The first electron miniband of a GaAs/AlGaAs superlattice with ten layers in 41.3 nm

At zero in-plane momentum, an electron's envelope u(z) has H = −(d/dz) p (d/dz) + V, with p = (38.1/m) meV nm² for a relative mass m. These model layers repeat without end:

layer | material | d (nm) | V (meV) | m
1 | Al0.3Ga0.7As | 2 | 250 | 0.092
2 | GaAs | 6 | 0 | 0.067
3 | Al0.3Ga0.7As | 1.5 | 250 | 0.092
4 | GaAs | 7 | 0 | 0.067
5 | Al0.3Ga0.7As | 1.5 | 250 | 0.092
6 | GaAs | 6 | 0 | 0.067
7 | Al0.4Ga0.6As | 1.5 | 330 | 0.1
8 | GaAs | 7 | 0 | 0.067
9 | Al0.4Ga0.6As | 0.8 | 330 | 0.1
10 | GaAs | 8 | 0 | 0.067

Enclose miniband 1 for all Bloch vectors, in meV.

All bounds are rounded outwards (lower ones down, upper ones up). Widths, gaps and percentages come from the printed bounds.

A free (Neumann) cut lets u jump, so it can only lower the levels. A hard (Dirichlet) one forces u = 0, and can only raise them. Neither leaves any dependence on the Bloch vector. Cutting all ten interfaces leaves boxes with levels V + p(jπ/d)², from j = 0 if free and j = 1 if hard. Here p ≈ 414.13, 569, 414.13, 569, 414.13, 569, 381, 569, 381, 569 and pπ²/d² ≈ 1022, 156, 1817, 115, 1817, 156, 1671, 115, 5875, 87.7. Rounded outwards, the free levels start 0, 0 and the hard ones 88, 115.

Cutting through the middles of layers 1, 3, 5, 7 and 9 leaves five wells.

between layers | lowest free levels ≥ | lowest hard levels ≤
1 and 3 | 41.26 | 86.51
3 and 5 | 32.21 | 71.83
5 and 7 | 42.08 | 90.56
7 and 9 | 32.23 | 77.23
9 and 1 | 27.06, 128.98 | 59.54, 239.68

Sorted, these put miniband 1 in [27.06, 59.54] and miniband 2 above 32.21, which doesn't separate them.

Each level is certified by a count. A layer's solution with end values u and w gives ⟨H − E⟩ = a(u² + w²) − 2buw, where q = √(|E − V|/p), a = pq cot qd and b = pq/sin qd (hyperbolic if E < V). Adding these forms gives an exact Schur complement, a cyclic matrix in which neighbouring interfaces couple by −b (the last by +b if u is antiperiodic). So the levels below E number Σ ⌊qd/π⌋, over layers with E > V, plus that matrix's negative pivots (Wittrick–Williams).

By Floquet theory the bottom of miniband 1 is the first periodic level. At E = 31.78, with p and q unrounded in the later columns:

layer | E − V | q | qd | a | b
1 | −218.22 | 0.7259 | 1.452 | 335.493 | 148.944
2 | 31.78 | 0.2364 | 1.418 | 20.645 | 136.008
3 | −218.22 | 0.7259 | 1.089 | 377.444 | 228.237
4 | 31.78 | 0.2364 | 1.655 | −11.322 | 134.908
5 | −218.22 | 0.7259 | 1.089 | 377.444 | 228.237
6 | 31.78 | 0.2364 | 1.418 | 20.645 | 136.008
7 | −298.22 | 0.8847 | 1.327 | 388.100 | 192.354
8 | 31.78 | 0.2364 | 1.655 | −11.322 | 134.908
9 | −298.22 | 0.8847 | 0.708 | 553.240 | 438.694
10 | 31.78 | 0.2364 | 1.891 | −44.612 | 141.641

From the interface before layer 1, the diagonal is 290.881, 356.138, 398.089, 366.122, 366.122, 398.089, 408.745, 376.778, 541.918, 508.628 and the corner entry −141.641. These rounded entries have pivots 291, 280, 332, 209, 279, 211, 321, 262, 472, 0.20, of the same signs as the exact ones, so the count is 0 + 0 = 0 and the bottom is above 31.78.

The top of miniband 1 is the first antiperiodic level. At E = 32.25:

layer | E − V | q | qd | a | b
1 | −217.75 | 0.7251 | 1.450 | 335.247 | 149.043
2 | 32.25 | 0.2381 | 1.429 | 19.351 | 136.798
3 | −217.75 | 0.7251 | 1.088 | 377.240 | 228.327
4 | 32.25 | 0.2381 | 1.667 | −13.070 | 136.051
5 | −217.75 | 0.7251 | 1.088 | 377.240 | 228.327
6 | 32.25 | 0.2381 | 1.429 | 19.351 | 136.798
7 | −297.75 | 0.8840 | 1.326 | 387.909 | 192.434
8 | 32.25 | 0.2381 | 1.667 | −13.070 | 136.051
9 | −297.75 | 0.8840 | 0.707 | 553.123 | 438.750
10 | 32.25 | 0.2381 | 1.905 | −47.046 | 143.361

From the interface before layer 1, the diagonal is 288.201, 354.598, 396.591, 364.170, 364.170, 396.591, 407.260, 374.839, 540.053, 506.077 and the corner entry 143.361. These rounded entries have pivots 288, 278, 329, 206, 274, 206, 317, 258, 468, −0.13, of the same signs as the exact ones, so the count is 0 + 1 = 1 and the top is below 32.25.

Bisecting on the same count gives the levels for each choice of cut:

cut at | bottom ≥ | top ≤ | excess over the last row's width | time
every interface | 0 | 88 | 1.9×10⁴% | –
every barrier | 27.06 | 59.54 | 7023% | 0.4 s
middle of layer 1 only | 30.10 | 34.87 | 946% | 0.2 s on average
middle of layer 2 only | 31.56 | 32.80 | 172% | –
middle of layer 3 only | 31.773 | 32.373 | 32% | –
middle of layer 4 only | 31.780 | 32.254 | 3.9% | –
middle of layer 5 only | 31.785 | 32.268 | 5.9% | –
middle of layer 6 only | 31.722 | 32.483 | 67% | –
middle of layer 7 only | 30.82 | 33.53 | 494% | –
middle of layer 8 only | 28.68 | 37.01 | 1727% | –
middle of layer 9 only | 29.78 | 38.56 | 1825% | –
middle of layer 10 only | 29.13 | 38.60 | 1977% | –
no cut | 31.788 | 32.244 | – | 0.1 s

The free cut in layer 9 loses about 2.0 at the bottom. Adding γu² just after it and subtracting γu² just before it changes nothing in the uncut crystal, but makes the bound 30.938 at γ = 17, 31.787 at γ = 34 and 27.890 at γ = 67 meV nm. These γ are chosen from the uncut crystal's edge state, as about half, once and twice its p(du/dz)/u ≈ 33.7 there.

With no cut, the bottom is also at most 31.789 and the top at least 32.243, so the width lies in [0.454, 0.456]. Miniband 2 starts in [38.672, 38.673], so the gap above lies in [6.428, 6.430].